Order of two Bloch levels at K in a hexagonal lattice with space group P6/mmm

A particle in the infinite continuum has H = −∇² + V, with

V = 0.2 C₁ + 0.2 C₂
C₁ = [cos x + cos y + cos(x − y)] cos z
C₂ = [cos x + cos y + cos(x − y)] cos 2z

The coordinates are the phases bᵢ·r of the cell's reciprocal basis, so ∇² = ∂x² + ∂x∂y + ∂y² + 0.5∂z², with energies in units of ħ²b₁²/2m. Reciprocal vectors G = (h, j, l) have integer entries, and |G|² = h² + hj + j² + 0.5l².

At Bloch vectors ±k, with k = (1/3, 1/3, 0), sector A is odd under (x, y, z) → (y, x, z), (y, x, −z) and (−x, −y, z). Sector B is even under (−x, −x + y, z) and (x − y, −y, −z), and odd under (−x + y, y, z). Bound their lowest levels, E_A and E_B, and Δ = E_B − E_A.

Bounds are rounded outwards (lower ones down, upper ones up). Percentages, and bounds on Δ for this V, come from the printed numbers.

Term by term V ≥ −(0.2×3 + 0.2×3) = −1.2, and subdividing the cell proves V ≥ v = −0.676.

Sector A has symmetrized waves of kinetic energy 1/3, 5/6, 4/3, …, of which 16 are needed.

function | kinetic energy t | mean square
f₁ = sin(2x/3 − y/3) + sin(x/3 − 2y/3) | 1/3 | 1
f₂ = sin(2x/3 − y/3) cos z + sin(x/3 − 2y/3) cos z | 5/6 | 1/2
f₃ = sin(4x/3 − 2y/3) + sin(2x/3 − 4y/3) | 4/3 | 1
f₄ = sin(4x/3 − 2y/3) cos z + sin(2x/3 − 4y/3) cos z | 11/6 | 1/2
f₅ = sin(5x/3 − y/3) + sin(x/3 − 5y/3) | 7/3 | 1
f₆ = sin(5x/3 − 4y/3) + sin(4x/3 − 5y/3) | 7/3 | 1
f₇ = sin(2x/3 − y/3) cos 2z + sin(x/3 − 2y/3) cos 2z | 7/3 | 1/2
f₈ = sin(5x/3 − y/3) cos z + sin(x/3 − 5y/3) cos z | 17/6 | 1/2
f₉ = sin(5x/3 − 4y/3) cos z + sin(4x/3 − 5y/3) cos z | 17/6 | 1/2
f₁₀ = sin(4x/3 − 2y/3) cos 2z + sin(2x/3 − 4y/3) cos 2z | 10/3 | 1/2
f₁₁ = sin(5x/3 − y/3) cos 2z + sin(x/3 − 5y/3) cos 2z | 13/3 | 1/2
f₁₂ = sin(5x/3 − 4y/3) cos 2z + sin(4x/3 − 5y/3) cos 2z | 13/3 | 1/2
f₁₃ = sin(2x/3 − y/3) cos 3z + sin(x/3 − 2y/3) cos 3z | 29/6 | 1/2
f₁₄ = sin(4x/3 − 2y/3) cos 3z + sin(2x/3 − 4y/3) cos 3z | 35/6 | 1/2
f₁₅ = sin(5x/3 − y/3) cos 3z + sin(x/3 − 5y/3) cos 3z | 41/6 | 1/2
f₁₆ = sin(5x/3 − 4y/3) cos 3z + sin(4x/3 − 5y/3) cos 3z | 41/6 | 1/2

C₁f₁ = −(1/2) f₂ + (1/2) f₄ + (1/2) f₈ + (1/2) f₉
C₂f₁ = −(1/2) f₇ + (1/2) f₁₀ + (1/2) f₁₁ + (1/2) f₁₂
Vf₁ = −0.1 f₂ + 0.1 f₄ − 0.1 f₇ + 0.1 f₈ + 0.1 f₉ + 0.1 f₁₀ + 0.1 f₁₁ + 0.1 f₁₂
C₁f₂ = −(1/4) f₁ + (1/4) f₃ + (1/4) f₅ + (1/4) f₆ − (1/4) f₇ + (1/4) f₁₀ + (1/4) f₁₁ + (1/4) f₁₂
C₂f₂ = −(1/4) f₂ + (1/4) f₄ + (1/4) f₈ + (1/4) f₉ − (1/4) f₁₃ + (1/4) f₁₄ + (1/4) f₁₅ + (1/4) f₁₆
Vf₂ = −0.05 f₁ − 0.05 f₂ + 0.05 f₃ + 0.05 f₄ + 0.05 f₅ + 0.05 f₆ − 0.05 f₇ + 0.05 f₈ + 0.05 f₉ + 0.05 f₁₀ + 0.05 f₁₁ + 0.05 f₁₂ − 0.05 f₁₃ + 0.05 f₁₄ + 0.05 f₁₅ + 0.05 f₁₆

So f₁ has energy θ = 1/3, and squared couplings (after normalization) w₂ = 0.1²/2 = 0.005, w₄ = 0.1²/2 = 0.005, w₇ = 0.1²/2 = 0.005, w₈ = 0.1²/2 = 0.005, w₉ = 0.1²/2 = 0.005, w₁₀ = 0.1²/2 = 0.005, w₁₁ = 0.1²/2 = 0.005 and w₁₂ = 0.1²/2 = 0.005. Orthogonal to f₁ and f₂, H ≥ t + v ≥ 4/3 − 0.676 = 493/750. So E = 0.297 is a lower bound if the Schur complement of H − E on f₁ and f₂ is nonnegative. Each other function lowers that by at most the product of its couplings over t + v − E, which leaves [[a, b], [b, c]], with
a = 109/3000 − 0.005/(2581/3000) − 0.005/(4081/3000) − 0.01/(5581/3000) − 0.005/(7081/3000) − 0.01/(10081/3000) ≥ 0.0163
c = 1459/6000 − 0.0025/(1081/3000) − 0.00125/(2581/3000) − 0.00625/(4081/3000) − 0.0025/(5581/3000) − 0.00125/(7081/3000) − 0.0025/(10081/3000) − 0.00125/(11581/3000) − 0.00125/(14581/3000) − 0.0025/(17581/3000) ≥ 0.2265
|b| = |−0.05 − 0.0025/(2581/3000) − 0.0025/(4081/3000) − 0.005/(5581/3000) − 0.0025/(7081/3000) − 0.005/(10081/3000)| ≤ 0.06
As a > 0 and ac ≥ b², E_A ≥ 0.297. From above, f₁ + u f₂ has energy (1/3 − 0.1 u + (47/120) u²)/(1 + 0.5 u²), and u = 0.22 gives E_A ≤ 0.323.

Sector B starts at t = 1/3, 5/6, 4/3, …, of which twelve are needed.

function | t | mean square
g₁ = sin(2x/3 − y/3) − sin(x/3 − 2y/3) − sin(x/3 + y/3) | 1/3 | 3/2
g₂ = [sin(2x/3 − y/3) − sin(x/3 − 2y/3) − sin(x/3 + y/3)] cos z | 5/6 | 3/4
g₃ = sin(4x/3 − 2y/3) − sin(2x/3 − 4y/3) − sin(2x/3 + 2y/3) | 4/3 | 3/2
g₄ = [sin(4x/3 − 2y/3) − sin(2x/3 − 4y/3) − sin(2x/3 + 2y/3)] cos z | 11/6 | 3/4
g₅ = sin(5x/3 − 4y/3) + sin(5x/3 − y/3) − sin(4x/3 − 5y/3) − sin(4x/3 + y/3) − sin(x/3 − 5y/3) − sin(x/3 + 4y/3) | 7/3 | 3
g₆ = [sin(2x/3 − y/3) − sin(x/3 − 2y/3) − sin(x/3 + y/3)] cos 2z | 7/3 | 3/4
g₇ = [sin(5x/3 − 4y/3) + sin(5x/3 − y/3) − sin(4x/3 − 5y/3) − sin(4x/3 + y/3) − sin(x/3 − 5y/3) − sin(x/3 + 4y/3)] cos z | 17/6 | 3/2
g₈ = [sin(4x/3 − 2y/3) − sin(2x/3 − 4y/3) − sin(2x/3 + 2y/3)] cos 2z | 10/3 | 3/4
g₉ = [sin(5x/3 − 4y/3) + sin(5x/3 − y/3) − sin(4x/3 − 5y/3) − sin(4x/3 + y/3) − sin(x/3 − 5y/3) − sin(x/3 + 4y/3)] cos 2z | 13/3 | 3/2
g₁₀ = [sin(2x/3 − y/3) − sin(x/3 − 2y/3) − sin(x/3 + y/3)] cos 3z | 29/6 | 3/4
g₁₁ = [sin(4x/3 − 2y/3) − sin(2x/3 − 4y/3) − sin(2x/3 + 2y/3)] cos 3z | 35/6 | 3/4
g₁₂ = [sin(5x/3 − 4y/3) + sin(5x/3 − y/3) − sin(4x/3 − 5y/3) − sin(4x/3 + y/3) − sin(x/3 − 5y/3) − sin(x/3 + 4y/3)] cos 3z | 41/6 | 3/2

C₁g₁ = g₂ − g₄ + (1/2) g₇
C₂g₁ = g₆ − g₈ + (1/2) g₉
Vg₁ = 0.2 g₂ − 0.2 g₄ + 0.2 g₆ + 0.1 g₇ − 0.2 g₈ + 0.1 g₉
C₁g₂ = (1/2) g₁ − (1/2) g₃ + (1/4) g₅ + (1/2) g₆ − (1/2) g₈ + (1/4) g₉
C₂g₂ = (1/2) g₂ − (1/2) g₄ + (1/4) g₇ + (1/2) g₁₀ − (1/2) g₁₁ + (1/4) g₁₂
Vg₂ = 0.1 g₁ + 0.1 g₂ − 0.1 g₃ − 0.1 g₄ + 0.05 g₅ + 0.1 g₆ + 0.05 g₇ − 0.1 g₈ + 0.05 g₉ + 0.1 g₁₀ − 0.1 g₁₁ + 0.05 g₁₂

Here θ = 1/3, and w₂ = 0.2²/2 = 0.02, w₄ = 0.2²/2 = 0.02, w₆ = 0.2²/2 = 0.02, w₇ = 0.1² = 0.01, w₈ = 0.2²/2 = 0.02 and w₉ = 0.1² = 0.01. Keeping g₁ and g₂, with E = 0.261 below 4/3 − 0.676:
a = 217/3000 − 0.02/(2689/3000) − 0.02/(4189/3000) − 0.01/(5689/3000) − 0.02/(7189/3000) − 0.01/(10189/3000) ≥ 0.0191
c = 2017/6000 − 0.01/(1189/3000) − 0.005/(2689/3000) − 0.01/(4189/3000) − 0.0025/(5689/3000) − 0.005/(7189/3000) − 0.0025/(10189/3000) − 0.005/(11689/3000) − 0.005/(14689/3000) − 0.0025/(17689/3000) ≥ 0.2913
|b| = |0.1 − 0.01/(2689/3000) − 0.01/(4189/3000) − 0.005/(5689/3000) − 0.01/(7189/3000) − 0.005/(10189/3000)| ≤ 0.0734
As a > 0 and ac ≥ b², E_B ≥ 0.261. From above, g₁ + u g₂ has energy (1/3 + 0.2 u + (7/15) u²)/(1 + 0.5 u²), and u = −0.32 gives E_B ≤ 0.302.

So far −0.062 ≤ Δ ≤ 0.005, which leaves the order open. Now let P project on a sector's n functions of least kinetic energy, listed above or not. Ritz's upper bound ignores the rest. Schur's lower bound keeps the couplings to them, but lowers V to −0.676 among them. Aronszajn's lowers W = V + 0.676 ≥ 0 to WP(PWP)⁻¹PW, and also bounds the second level, which Temple's inequality needs.

sector | n | Ritz (upper) | Schur | Aronszajn | Temple | (upper − best lower)/splitting | time
A | 1 | 0.34 | 0.13 | 0.13 | −5.53 | 707% | 5 ms
A | 3 | 0.323 | 0.297 | 0.299 | 0.226 | 81% | 6 ms
A | 8 | 0.315 | 0.302 | 0.302 | 0.249 | 44% | 6 ms
A | 18 | 0.30556 | 0.30535 | 0.30536 | 0.30356 | 0.67% | 8 ms
A | 43 | 0.305396 | 0.305382 | 0.305382 | 0.305158 | 0.047% | 10 ms
A | 99 | 0.30538377 | 0.30538374 | 0.30538374 | 0.30538325 | 0.00010% | 26 ms
B | 1 | 0.34 | 0.06 | 0.09 | −2.35 | 842% | 5 ms
B | 3 | 0.301 | 0.261 | 0.265 | 0.196 | 121% | 5 ms
B | 7 | 0.2827 | 0.2741 | 0.2744 | 0.2438 | 28% | 5 ms
B | 17 | 0.27585 | 0.27567 | 0.27567 | 0.27402 | 0.61% | 6 ms
B | 38 | 0.27569074 | 0.27568990 | 0.27568991 | 0.27567319 | 0.0028% | 8 ms
B | 85 | 0.27568995 | 0.27568994 | 0.27568994 | 0.27568993 | 3.4×10⁻⁵% | 17 ms

Hence −0.02969383 ≤ Δ ≤ −0.02969379, and B is lower. Among all the levels at this k (uncertified), E_A is shared by bands 2 and 3 and E_B is band 1.

First-order perturbation theory gives Δ = 0, missing the splitting. Second order gives 1/3 − 0.005/0.5 − 0.005/1.5 − 0.005/2 − 0.01/2.5 − 0.005/3 − 0.01/4 ≈ 0.3093 for A, which is provably too high, by about 13% of |Δ|. For B it gives 1/3 − 0.02/0.5 − 0.02/1.5 − 0.02/2 − 0.01/2.5 − 0.02/3 − 0.01/4 ≈ 0.2568, which is provably too low, by about 64% of |Δ|.

With λV in place of V, the two unrounded second-order sums predict Δ ≈ −0.0525 λ².

λ | predicted | certified Δ
−1 | −0.0525 | [−0.0851, −0.0850]
0.25 | −0.00328 | [−0.00286, −0.00285]
0.5 | −0.0131 | [−0.00990, −0.00989]
1 | −0.0525 | [−0.0297, −0.0296]
2 | −0.210 | [−0.0658, −0.0657]
4 | −0.840 | [−0.0888, −0.0887]